Ground state of a quantum graph with one independent loop and five Dirichlet ends

The wires are AB, AD, BC, BE, CF, EF, EG, FI, GH, GJ, HK, KL, KM, AO, CO, HO, MO, MO of length 1. On each, the Hamiltonian is −d²/dx². At an end marked O, ψ = 0. At the vertices A to M, ψ is continuous and its outgoing slopes add up to zero. Bound the lowest level λ₁.

Bounds are rounded outwards (lower ones down, upper ones up), and the tabulated energies are rounded up. Gaps come from the printed bounds.

The total length is 18, and cutting AD, FI, GJ or KL would isolate a part from O, so rearrangement onto an interval with one free end gives λ₁ ≥ π²/1296 ≥ 0.00761.

The torsion function w solves −w″ = 1. Its vertex values, named after the vertices, obey Σ(own − neighbour's)/ℓ = Σℓ/2, summed over a vertex's wires, of lengths ℓ:

6A − 2B − 2D = 3
−2A + 6B − 2C − 2E = 3
−2B + 6C − 2F = 3
−2A + 2D = 1
−2B + 6E − 2F − 2G = 3
−2C − 2E + 6F − 2I = 3
−2E + 6G − 2H − 2J = 3
−2G + 6H − 2K = 3
−2F + 2I = 1
−2G + 2J = 1
−2H + 6K − 2L − 2M = 3
−2K + 2L = 1
−2K + 6M = 3

So (A, B, C, D, E, F, G, H, I, J, K, L, M) = (266, 388, 321, 302, 469, 467, 444, 275, 503, 480, 273, 309, 127)/72.

wire | ℓ | w, with x from the first end | maximum | ∫w | ∫w²
AB | 1 | 133/36 + 79x/36 − x²/2 | 97/18 at B | 37/8 | 21.63
AD | 1 | 133/36 + x − x²/2 | 151/36 at D | 145/36 | 16.25
BC | 1 | 97/18 − 31x/72 − x²/2 | 97/18 at B | 5.007 | 25.14
BE | 1 | 97/18 + 13x/8 − x²/2 | 6.514 at E | 6.035 | 36.52
CF | 1 | 107/24 + 91x/36 − x²/2 | 6.486 at F | 50/9 | 31.21
EF | 1 | 469/72 + 17x/36 − x²/2 | 6.625 at x = 17/36 | 79/12 | 43.34
EG | 1 | 469/72 + 11x/72 − x²/2 | 6.526 at x = 11/72 | 6.424 | 41.27
FI | 1 | 467/72 + x − x²/2 | 6.986 at I | 6.819 | 46.53
GH | 1 | 37/6 − 133x/72 − x²/2 | 37/6 at G | 5.076 | 26.23
GJ | 1 | 37/6 + x − x²/2 | 20/3 at J | 13/2 | 42.27
HK | 1 | 275/72 + 17x/36 − x²/2 | 3.931 at x = 17/36 | 35/9 | 15.12
KL | 1 | 91/24 + x − x²/2 | 103/24 at L | 33/8 | 17.04
KM | 1 | 91/24 − 55x/36 − x²/2 | 91/24 at K | 103/36 | 8.53
AO | 1 | 133/36 − 115x/36 − x²/2 | 133/36 at A | 1.931 | 4.87
CO | 1 | 107/24 − 95x/24 − x²/2 | 107/24 at C | 37/16 | 7.01
HO | 1 | 275/72 − 239x/72 − x²/2 | 3.819 at H | 1.993 | 5.19
MO | 1 | 127/72 − 91x/72 − x²/2 | 1.764 at M | 0.965 | 1.19
MO | 1 | 127/72 − 91x/72 − x²/2 | 1.764 at M | 0.965 | 1.19

For a positive function, the least value of −w″/w is a lower bound (Barta), so λ₁ ≥ 1/max w ≥ 0.1431. As a trial state, w gives λ₁ ≤ ∫w/∫w² ≈ 75.69/390.5, at most 0.1939.

Grounding one more vertex (ψ = 0 there) gives a lowest level of at most λ₂. The new torsion function peaks at 5.780 for A, 61/14 for B, 4.941 for C, 6.402 for D, 62/19 for E, 4.188 for F, 53/12 for G, 5.863 for H, 5.274 for I, 5.597 for J, 13/2 for K, 6.739 for L and 6.842 for M. With E grounded it has A = 11/6, B = 5/3, C = 5/3, D = 7/3, F = 11/6, G = 39/19, H = 40/19, I = 7/3, J = 97/38, K = 105/38, L = 62/19, M = 27/19 and peaks at L, so Barta gives λ₂ ≥ 0.306.

With more digits, the energy of w is 75.694/390.54 ≈ 0.19382, and its variance is 18/390.54 − 0.19382² ≈ 0.00852. Temple's bound is 0.19382 − 0.00852/(0.306 − 0.19382), so λ₁ ≥ 0.1178, no better than Barta's 0.1431. Each further step solves −v″ = w and replaces w by v. The table gives its energy and variance, and Temple's bound both with λ₂ ≥ 0.306 and with λ₂ ≥ 0.458, which an exact count of levels proves.

step | upper | variance | lower, with 0.306 | with 0.458 | smaller gap/upper | time so far
1 | 0.19383 | 0.00852 | 0.1178 | 0.1615 | 17% | <1 ms
2 | 0.18743 | 0.000247 | 0.18534 | 0.18651 | 0.49% | 4 ms
3 | 0.18686 | 2.8×10⁻⁵ | 0.18662 | 0.18675 | 0.059% | 6 ms
4 | 0.186784 | 3.82×10⁻⁶ | 0.186751 | 0.186769 | 0.0080% | 9 ms